Choosing N-representability conditions beyond P, Q and G: H₇⁻ on a cubic lattice with spacing 2.35 Å

H₇⁻, on the sites (0,1,1), (0,1,2), (0,2,0), (0,2,1), (1,0,1), (1,1,1), (1,2,1) of a cubic lattice with spacing 2.35 Å. We keep all 8 electrons, in 7 atom-centred combinations of RHF/cc-pVDZ orbitals. They are 1 = s(H1), 2 = s(H2), 3 = s(H3), 4 = s(H4), 5 = s(H5), 6 = s(H6), 7 = s(H7).

H = Σ h_pq E_pq + ½ Σ (pq|rs)(E_pq E_rs − δ_qr E_ps), where E_pq = a_p†a_q + b_p†b_q, and a and b annihilate up and down electrons. Our bounds are for this finite model, defined by these rounded integrals, with h_pq = h_qp, (pq|rs) = (qp|rs) = (rs|pq) and all others zero. Repulsion integrals under 2 were replaced by their mean field. All energies are in millihartree.
h11 = −1630, h22 = −1395, h33 = −1358, h44 = −1572, h55 = −1307, h66 = −1599, h77 = −1493, h12 = −31, h13 = −6, h14 = −32, h15 = −6, h16 = −32, h17 = −8, h23 = −1, h24 = −8, h25 = −2, h26 = −9, h27 = −1, h34 = −32, h35 = 3, h36 = −2, h37 = −14, h45 = −1, h46 = −7, h47 = −30, h56 = −24, h57 = −6, h67 = −28
(11|11) = 628, (11|22) = 233, (11|33) = 159, (11|44) = 222, (11|55) = 160, (11|66) = 221, (11|77) = 159, (22|22) = 595, (22|33) = 102, (22|44) = 159, (22|55) = 131, (22|66) = 159, (22|77) = 131, (33|33) = 580, (33|44) = 230, (33|55) = 93, (33|66) = 130, (33|77) = 160, (44|44) = 619, (44|55) = 102, (44|66) = 158, (44|77) = 224, (55|55) = 568, (55|66) = 230, (55|77) = 116, (66|66) = 620, (66|77) = 226, (77|77) = 576
(12|12) = 5, (14|14) = 2, (16|16) = 2, (34|34) = 4, (47|47) = 3, (56|56) = 5, (67|67) = 4
(11|12) = −19, (11|13) = −4, (11|14) = −7, (11|15) = −5, (11|16) = −7, (11|24) = 3, (11|26) = 3, (11|46) = 2, (22|12) = −17, (22|13) = −2, (22|23) = 5, (22|25) = 3, (22|27) = 2, (33|14) = 2, (33|23) = 4, (33|24) = −2, (33|34) = −14, (33|35) = −5, (33|36) = 3, (33|37) = 6, (33|45) = 2, (44|13) = 3, (44|14) = −7, (44|15) = −2, (44|17) = 3, (44|34) = −17, (44|37) = 5, (44|45) = 5, (44|47) = −13, (44|56) = −2, (44|67) = 2, (55|15) = −2, (55|16) = 2, (55|25) = 2, (55|35) = −5, (55|36) = 2, (55|45) = 4, (55|46) = −2, (55|56) = −12, (55|57) = 9, (55|67) = −6, (66|15) = 3, (66|16) = −6, (66|17) = 3, (66|36) = 4, (66|56) = −18, (66|57) = 3, (66|67) = −14, (77|17) = 2, (77|27) = 3, (77|36) = −2, (77|37) = 6, (77|45) = −2, (77|46) = 4, (77|47) = −9, (77|56) = −6, (77|57) = 9, (77|67) = −9

How cheaply can we bound the energy E of the lowest singlet to within 2? The variational 2-RDM (two-electron reduced density matrix) lower bound, or bootstrap, is a semidefinite program. Its unknowns are the one- and two-body moments (expectation values), and it minimizes ⟨H⟩ under conditions that the true state meets. The moments that it finds, the minimizer, need not be those of any state. They can be taken real, and averaged over spin rotations. We start with the sum rules ⟨N⟩ = 8, ⟨E_pq N⟩ = 8⟨E_pq⟩ and ⟨S²⟩ = 0, and with ⟨O†O⟩ ≥ 0 for every O that removes two electrons (the P condition), adds two (Q) or moves one (G). At each step we try further conditions, going on to larger ones, up to a limit, if none gains much. We shortlist them by their results, and from that list keep the cheapest that meets the target, or else the cheapest that gains at least two thirds as much as the best.

For orbital 1, say, n1 = E11, q1 = n1 − 1, S1 is its spin, and s1 projects on single occupation. A configuration lists the number of electrons in each orbital. The upper bound comes from a trial state, here the lowest singlet eigenvector, at −6935.54. Its main configurations, with their weights rounded down, are 1111112 23.7%, 1111211 17.9%, 1111121 13.9%, 1112111 10.1%, 1121111 8.2%, 2111111 3.9%. Numbers are computed in floating point unless they are called proved. Proved bounds are rounded outwards. Unproved energies and gains can be off by 1 in their last digit, as we round them so that they add up. Working uses the printed numbers, an expectation value given without working uses the unrounded moments, and a 0 may be a small number rounded.

Step 1. P, Q and G give −6984.21, which leaves a gap of 48.67. We show a few of the moments, rounded, in units of 10⁻³. We mostly pick ones that differ a lot from the trial state's, or that a test below depends on.
moment | meaning | trial state | minimizer
s5 | s(H5) singly occupied | 719 | 796
s6 | s(H6) singly occupied | 753 | 811
s7 | s(H7) singly occupied | 648 | 790
q3q7 | excess electrons in s(H3) times excess electrons in s(H7) | 13 | −11
S1·S2 | spin correlation of s(H1) and s(H2) | −630 | −428
S3·S4 | spin correlation of s(H3) and s(H4) | −497 | −338
E41 | an electron from s(H1) to s(H4) | 165 | 258
Against the trial state, the minimizer changes the terms of H that move no electrons by −50.3. Among the others, it saves most on moving an electron from s(H1) to s(H4) (−8.1), then an electron from s(H1) to s(H6) (−5.6).

Erdahl's T2 condition is ⟨O†O + OO†⟩ ≥ 0 for any sum O of products of a creator followed by two annihilators. The three-body terms cancel. The negative eigenvalues of the whole T2 matrix, over spin orbitals, add up to −14436 in those units, with most weight on products of the orbitals 7†56 (1%), 5†67 (1%), 4†67 (1%) and 7†67 (1%).

To find the numbered tests, we scan thousands of simple inequalities at the minimizer, and pick a few that it breaks, favouring short ones with a large estimated gain.

(1) X = q3 + q4 + q7, the electrons in s(H3), s(H4) and s(H7) less 3, takes integer values, so X² ≥ X.
⟨X⟩ = ⟨q3 + q4 + q7⟩ = 145 + 139 + 196 = 480
⟨X²⟩ = ⟨3 − s3 − s4 − s7 + 2 q3q4 + 2 q3q7 + 2 q4q7⟩ = 3000 − 844 − 819 − 790 + 2(−47) + 2(−11) + 2(−31) = 369
⟨½X(X − 1)⟩ = ½(369) − ½(480) = −55.5, which is impossible. The trial state gives 10.8.

(2) X = q5 + q6, the electrons in s(H5) and s(H6) less 2, takes integer values, so X² ≥ X.
⟨X⟩ = ⟨q5 + q6⟩ = 195 + 131 = 326
⟨X²⟩ = ⟨2 − s5 − s6 + 2 q5q6⟩ = 2000 − 796 − 811 + 2(−60) = 273
⟨½X(X − 1)⟩ = ½(273) − ½(326) = −26.5, which is impossible. The trial state gives 11.6. Mixing in 26.5/38.1 ≈ 70% of the trial state would repair it, so alone it can close at most that much of the gap.

T2′ extends T2 by letting each of its two squares add its own single annihilators, on any of the same orbitals, to O. Braces limit O to some orbitals. We can ask that a few orbitals have a positive reduced density matrix, with only the electron numbers and spins that the other orbitals can complete. Its higher moments are new unknowns, shared with any other condition on those orbitals.
A condition's cost is its number of Lagrange multipliers: one for an equation or inequality, and r(r + 1)/2 for each spin block with r rows, which makes 3724 for P, Q and G. Its least eigenvalue is that of its matrix at the current minimizer, in the moments' units, with a row for each distinct product of operators. Its gain is the rise in the bound when we add it and solve again. A density matrix has a row for each allowed state. Higher moments are chosen to make the least eigenvalue as large as possible, even where kept conditions share them.
To search for good orbitals for a type of condition, we estimate the gains of many choices, solve with up to three of the most promising, and list the best. Other candidates may just take the orbitals of a numbered test. In all we solve with 11 conditions, and list 8.
condition | cost | least eigenvalue | gain
(2) alone | 1 | – | 0.91
density matrix of {3,4} | 15 | −11 | 4.72
(2) for every choice of orbitals | 21 | – | 1.94
(1) for every choice of orbitals | 35 | – | 4.46
T2′ on {5,6} | 81 | −17 | 0.49
T2′ on {1,2} | 81 | −29 | 1.72
density matrix of {3,4,7} | 105 | −3.5 | 8.74
density matrices of all pairs | 315 | −12 | 15.59
We keep the density matrices of all pairs, and the gap falls to 33.08.

Step 2.
moment | meaning | trial state | minimizer
s5 | s(H5) singly occupied | 719 | 763
s7 | s(H7) singly occupied | 648 | 728
S1·S2 | spin correlation of s(H1) and s(H2) | −630 | −439
S2·S5 | spin correlation of s(H2) and s(H5) | −24 | −115
E41 | an electron from s(H1) to s(H4) | 165 | 293

T1 is like T2, but for products of three annihilators. The negative eigenvalues of T1 add up to −3065, led by 567 (3%), 167 (3%), 467 (2%) and 347 (2%). Those of T2 add up to −15317, led by 7†56 (1%), 5†67 (1%), 6†57 (1%) and 5†56 (1%).

(3) X = q5 + q6 + q7, the electrons in s(H5), s(H6) and s(H7) less 3, takes integer values, so X² ≥ X.
⟨X⟩ = ⟨q5 + q6 + q7⟩ = 216 + 118 + 244 = 578
⟨X²⟩ = ⟨3 − s5 − s6 − s7 + 2 q5q6 + 2 q5q7 + 2 q6q7⟩ = 3000 − 763 − 790 − 728 + 2(−56) + 2(29) + 2(−56) = 553
⟨½X(X − 1)⟩ = ½(553) − ½(578) = −12.5, which is impossible. The trial state gives 7.1. So alone it can close at most 12.5/19.6 ≈ 64% of the gap.

Three sets in braces give the orbitals for each of O's three factors.
We solve with 25 conditions, and list 10.
condition | cost | least eigenvalue | gain
(3) alone | 1 | – | 0.18
T2′ on {1,2} | 81 | 9.8 | 0.00
density matrix of {3,4,7} | 105 | −1.9 | 2.97
T1 on {4,5,6,7} | 220 | −35 | 4.98
T2 on {4,5,7}†{5,6}{5,7} | 276 | −24 | 0.37
T2′ on {5,7}†{1,6}{1,5,6} | 321 | −13 | 0.13
T2′ on {5,6,7} | 606 | −19 | 0.69
T2′ on {1,5,6}†{5,6,7}{5,6,7} | 675 | −31 | 1.24
T1 on {1,4,5,6,7} | 875 | −62 | 9.78
T2 on {1,3,4,5,6,7}†{5,6,7}{5,6,7} | 1656 | −54 | 2.67
The last addition has cut the gain of T2′ on {1,2} from 1.72 to 0.00. We keep T1 on {1,4,5,6,7}, and the gap falls to 23.30.

Step 3.
moment | meaning | trial state | minimizer
q2 | excess electrons in s(H2) | 41 | 88
q2q5 | excess electrons in s(H2) times excess electrons in s(H5) | 4 | −24
S1·S6 | spin correlation of s(H1) and s(H6) | −27 | −116
S2·S3 | spin correlation of s(H2) and s(H3) | −67 | −195
E41 | an electron from s(H1) to s(H4) | 165 | 262

The negative eigenvalues of T1 add up to −2226, led by 567 (3%), 347 (3%), 356 (3%) and 123 (3%).

(4) X = q1 + q2 + q5, the electrons in s(H1), s(H2) and s(H5) less 3, takes integer values, so X² ≥ X.
⟨X⟩ = ⟨q1 + q2 + q5⟩ = 62 + 88 + 219 = 369
⟨X²⟩ = ⟨3 − s1 − s2 − s5 + 2 q1q2 + 2 q1q5 + 2 q2q5⟩ = 3000 − 851 − 877 − 761 + 2(−53) + 2(−3) + 2(−24) = 351
⟨½X(X − 1)⟩ = ½(351) − ½(369) = −9, which is impossible. The trial state gives 20.7.

We solve with 9 conditions, and list 5.
condition | cost | least eigenvalue | gain
density matrix of {3,4,7} | 105 | −1.9 | 1.96
density matrix of {1,2,5} | 105 | −0.67 | 0.33
T1 on {4,5,6,7} | 220 | 0.47 | 0.00
T1 on {1,2,3,4} | 220 | −24 | 1.62
density matrices of {1,4,6,7} and {3,5,6,7} | 1804 | −1.1 | 7.13
We keep the density matrices of {1,4,6,7} and {3,5,6,7}, and the gap falls to 16.17.

Step 4.
moment | meaning | trial state | minimizer
S1·S6 | spin correlation of s(H1) and s(H6) | −27 | −93
S2·S3 | spin correlation of s(H2) and s(H3) | −67 | −169
S2·S6 | spin correlation of s(H2) and s(H6) | 1 | 59
E41 | an electron from s(H1) to s(H4) | 165 | 229
E61 | an electron from s(H1) to s(H6) | 164 | 228
Against the trial state, the minimizer changes the terms of H that move no electrons by −5.5. Among the others, it saves most on moving an electron from s(H1) to s(H4) (−5.1), then an electron from s(H1) to s(H6) (−4.9).

The negative eigenvalues of T1 add up to −1706, led by 234 (3%), 123 (3%), 347 (3%) and 134 (3%). Those of T2 add up to −8500, led by 2†12 (1%), 3†12 (1%), 2†34 (1%) and 2†13 (1%).

We solve with 16 conditions, and list 8.
condition | cost | least eigenvalue | gain
density matrix of {1,5,6} | 105 | −1.4 | 0.50
density matrices of {1,2,3}, {1,2,6}, {1,5,6} and {3,4,7} | 420 | −3.1 | 3.31
density matrix of {1,3,4,7} | 902 | −1.1 | 4.72
T2′ on {1,2,4,5,6}†{1,2,3}{1,2,3} | 1773 | −22 | 0.55
T1 on {1,2,3,4,6,7} | 2695 | −53 | 4.31
T2′ on {1,2,3,4,6}†{1,2,3,4}{1,2,3,4} | 4560 | −55 | 1.23
all of T1 | 6958 | −63 | 7.01
T2′ on {1,2,3,4,5,6,7}†{1,3}{1,2,4,5,6} | 12894 | −65 | 2.32
We keep the density matrix of {1,3,4,7}, and the gap falls to 11.45.

Step 5. The unit is now 10⁻⁴.
moment | meaning | trial state | minimizer
S1·S6 | spin correlation of s(H1) and s(H6) | −266 | −976
S2·S3 | spin correlation of s(H2) and s(H3) | −667 | −1397
S2·S6 | spin correlation of s(H2) and s(H6) | 5 | 534
E41 | an electron from s(H1) to s(H4) | 1651 | 2112
E61 | an electron from s(H1) to s(H6) | 1641 | 2289

The negative eigenvalues of T1 add up to −14674, led by 234 (4%), 125 (3%), 345 (3%) and 346 (3%). Those of T2 add up to −70801, led by 2†12 (2%), 3†12 (1%), 2†34 (1%) and 1†12 (1%).

We solve with 9 conditions, and list 6.
condition | cost | least eigenvalue | gain
density matrices of {1,2,4}, {1,2,6}, {1,5,6} and {4,5,6} | 420 | −28 | 2.04
density matrix of {1,2,4,6} | 902 | −10 | 2.88
T2 on {1,2,4,5,6}†{1,2}{1,2,3,4,6} | 3870 | −394 | 1.18
all of T1 | 6958 | −593 | 4.28
T2′ on {1,2,3,4,6}†{1,2,3,5}{1,2,3,4,5} | 10053 | −591 | 2.04
T2 on {1,2,5,6,7}†{1,2,3,6}{1,2,4,5,6} | 14575 | −497 | 1.72
We keep the density matrix of {1,2,4,6}, and the gap falls to 8.57.

We stop here, as the program now has too many unknowns.

These five additions cost 4798, and fall short of the target. Leaving out each addition in turn would lose 0.05, 0.93, 6.22, 5.16 and 2.88. For comparison, P, Q and G would leave 11.52 with all of T1 at a cost of 6958, or 8.74 with all of T2′ at a cost of 74781.

For the conditions that we kept, the Lagrange multipliers write H as a constant plus terms with nonnegative expectation values (a sum-of-squares certificate, too long to print). Rounding them and the trial state, checking in exact arithmetic and rounding the result outwards proves −6944.11 ≤ E ≤ −6935.54.
Evaluating the certificate in the trial state shows where the remaining gap is, rounded so as to add up: 0.56 in P, 0.66 in Q, 2.62 in G, 0.33 in the density matrices of all pairs, 0.73 in T1 on {1,4,5,6,7}, 2.11 in the density matrices of {1,4,6,7} and {3,5,6,7}, 0.86 in the density matrix of {1,3,4,7} and 0.70 in the density matrix of {1,2,4,6}.